Delsarte–Yudin and Cohn–Woo three-point bounds for 20 particles on the sphere S² with the Gaussian core exp(−3r²)

N = 20 classical particles lie on the unit sphere in ℝ³, and r is the chord between two. The energy E sums exp(−3r²) over all 190 pairs, and E₀ is its minimum.

Bounds are rounded outwards (lower ones down, upper ones up). The percentages that pairs and triples leave or close come from the printed bounds.

With t = x·y = 1 − r²/2, a pair has f(t) = exp(6t − 6). The zonal polynomials of S² are P₁ = t, P₂ = (3t² − 1)/2, P₃ = (5t³ − 3t)/2, P₄ = (35t⁴ − 30t² + 3)/8, P₅ = (63t⁵ − 70t³ + 15t)/8, P₆ = (231t⁶ − 315t⁴ + 105t² − 5)/16, P₇ = (429t⁷ − 693t⁵ + 315t³ − 35t)/16, … By the addition theorem, each structure factor S_k = 1 + (1/10) Σ_pairs P_k(t) is a sum of squares. For h = Σ c_k P_k,
E = 200 c₀ − 10 h(1) + Σ_pairs (f − h) + 10 Σ_(k≥1) c_k S_k,
so E₀ ≥ 200 c₀ − 10 h(1) if h ≤ f and c₁, c₂, … ≥ 0.

Where should h touch f? The uniform moments are ⟨t^j⟩ = 0, 1/3, 0, 1/5, 0, 1/7, 0, … If S₁ to S_m vanished, a particle's 19 partners would have Σ t^j = 20⟨t^j⟩ − 1 = −1, 17/3, −1, 3, −1, 13/7, −1, … up to j = m. Rule m, the Gauss or Radau quadrature for these sums, puts w partners at each root t of a polynomial. As f's derivatives are nonnegative, its Hermite interpolant there is an h ≤ f. Each has c_k ≥ 0, and proves E₀ ≥ 10 Σ w f. The last column is the rule's own 1 + Σ w P_(m+1)(t), which no real configuration can make negative. All entries are calculated from the unrounded t and w.
m | polynomial | t (w) | f(t) | lower bound | S_(m+1)
1 | 19t + 1 | −1/19 (19) | 0.001808 | 0.34 | −8.4
2 | (t + 1)(27t − 7) | −1 (4.71), 7/27 (14.29) | 6.144×10⁻⁶, 0.01174 | 1.67 | −8.6
3 | 24t² + 3t − 7 | −0.606 (9.33), 0.481 (9.67) | 6.527×10⁻⁵, 0.04447 | 4.30 | −5.3
4 | (t + 1)(35t² − 8t − 7) | −1 (2.04), −0.347 (9.46), 0.576 (7.5) | 6.144×10⁻⁶, 0.0003085, 0.07849 | 5.91 | −4.8
5 | 55t³ + 15t² − 27t − 3 | −0.801 (4.92), −0.107 (8.09), 0.635 (5.99) | 2.031×10⁻⁵, 0.001303, 0.1121 | 6.823 | −2.4
6 | (t + 1)(7t³ − 3t) | −1 (1), −0.655 (5.44), 0 (7.11), 0.655 (5.44) | 6.144×10⁻⁶, 4.879×10⁻⁵, 0.002479, 0.1259 | 7.0348 | 0
The rule for m = 7 is the same. Rule 6 has S₈ = 7.3, S₉ = 0, S₁₀ = −0.81, S₁₁ = 0, S₁₂ = 1.1. Imposing S_k ≥ 0 up to k = 22 gives 7.0474.

For an explicit h of degree 6, round the nodes to −1, −0.65, −0.65, 0, 0, 0.65, 0.65 (doubled where h is tangent). Calculated unrounded and shown to 6 decimals, f's divided differences are
order 0: 0.000006, 0.00005, 0.00005, 0.002479, 0.002479, 0.122456, 0.122456
order 1: 0.000126, 0.000301, 0.003736, 0.014873, 0.184581, 0.734739
order 2: 0.000501, 0.005285, 0.017133, 0.26109, 0.846396
order 3: 0.004784, 0.018227, 0.18766, 0.900471
order 4: 0.013443, 0.130333, 0.548317
order 5: 0.070842, 0.321526
order 6: 0.15193
h = 0.000006 + 0.000126(t + 1) + 0.000501(t + 1)(t + 0.65) + 0.004784(t + 1)(t + 0.65)² + 0.013443(t + 1)(t + 0.65)²t + 0.070842(t + 1)(t + 0.65)²t² + 0.15193(t + 1)(t + 0.65)²t²(t − 0.65)
= 0.002479 + 0.014873t + 0.022867t² + 0.051815t³ + 0.210944t⁴ + 0.321526t⁵ + 0.15193t⁶
= 0.073994 + 0.183758 P₁ + 0.208132 P₂ + 0.163626 P₃ + 0.09557 P₄ + 0.040829 P₅ + 0.010523 P₆.
Here f − h = (t + 1)(t + 0.65)²t²(t − 0.65)² f⁽⁷⁾(ξ)/5040 ≥ 0, h(1) = 0.77643 and E₀ ≥ 7.034.

Could real particles follow rule 6? Call its shells A, B, C, D. The polynomials ℓ_a = Σ ℓ_ak P_k that are 1 on shell a and 0 on the others are −0.3 P₁ − 0.7 P₃, 0.3889 − 0.1846 P₁ + 0.7778 P₂ + 1.3513 P₃, 0.2222 − 0.4 P₁ − 1.5556 P₂ − 0.9333 P₃, 0.3889 + 0.8846 P₁ + 0.7778 P₂ + 0.282 P₃. Sums of their products would be uniform averages, so a pair in shell c, at t, would carry 20 Σ ℓ_ak ℓ_bk P_k(t)/n_k − ℓ_a(1)δ_bc − ℓ_b(1)δ_ac triangles with the other sides a and b, where n_k = 1, 3, 5, 7 counts harmonics. The table uses the unrounded t and ℓ, and takes each triangle on one of its sides.
ab on c | Gram determinant | count
AA on A | −4 | 0
AB on A | −2.738 | 0
AC on A | −1 | 0
AD on A | −0.119 | 0
BB on A | −1.714 | 0
BC on A | −0.429 | 0
BD on A | 0 | 5.444
CC on A | 0 | 7.111
CD on A | −0.429 | 0
DD on A | −1.714 | 0
BB on B | −0.847 | 0.019
BC on B | 0.143 | 2.37
BD on B | 0.275 | 2.055
CC on B | 0.571 | 2.37
CD on B | 0.143 | 2.37
DD on B | −0.847 | 0.019
CC on C | 1 | 1.481
CD on C | 0.571 | 1.815
DD on C | 0.143 | 1.815
DD on D | 0.275 | 2.055
The count is positive, although a negative determinant forbids the triangle, for BB on B and DD on B.

For three distinct particles x, y, z let u = x·y, v = x·z, p = y·z − uv and q = (1 − u²)(1 − v²). The zonal polynomials of the azimuths about x become Q₀ = 1, Q₁ = p, Q₂ = 2p² − q, Q₃ = 4p³ − 3pq, Q₄ = 8p⁴ − 8p²q + q², Q₅ = 16p⁵ − 20p³q + 5pq², … Averaged over triples, M_k[i, j] = 18⟨u^i v^j Q_k⟩ + ⟨u^(i+j) (1 − u²)^k⟩ is positive semidefinite, by the same addition theorem, and the Gram determinant requires q ≥ p². A semidefinite program adds this up to total degree D, and interval arithmetic verifies its bound.
D | moments | nearest shells t (w) with w > 0.06, uncertified | lower bound | seconds
12 | 101 | …, −1 (0.7), −0.67 (5.2), −0.12 (2.8), 0.06 (4.6), 0.66 (5.4) | no gain | 2.5
14 | 146 | …, −0.14 (2.1), 0.03 (4.7), 0.24 (0.6), 0.66 (5.1), 0.72 (0.2) | 7.0643 | 3.7
16 | 203 | …, −0.88 (0.6), −0.64 (4.9), −0.14 (3.2), 0.09 (4.2), 0.65 (5.4) | 7.0826 | 9.5
At D = 16 the partners aren't all resolved into sharp shells. Each t is a group's mean, and the rms spread about the means is 0.05.

The best of 1000 numerical descents has, numerically, the point group D3h, 4 kinds of site (6 + 6 + 6 + 2) and the Delaunay coordinations 5 (×12), 6 (×8), with t from −1 to 0.702. Its verified energy gives 7.0826 ≤ E₀ ≤ 7.1242. Pairs alone leave 1.1% of the upper bound. Triples close 0% of that at D = 12, 22.0% at D = 14 and 45.8% at D = 16, leaving 0.58%.

At D = 16 the gain over pairs (uncertified) falls to 51% without M₁, 66% without M₂, 60% without M₃, 75% without M₄ and 72% without M₅. It stays above 95% without any one of q ≥ p² and M₀. These tests don't cover the other constraints. S₁ to S₁₀ are 0, 0.00027, 0, 0.00030, 0, 0.055, 0.77, 5.4, 0.73, 0.041 in the relaxed optimum (where 0 means under 10⁻⁴) and 0, 2.4×10⁻⁵, 0.0011, 0.0025, 0.00033, 0.16, 1.0, 4.7, 0.78, 0.076 in the trial. On the trial, the certificate's slack comes from penalized triangles (69%), M₁ (9%), M₂ (6%) and smaller terms (16%).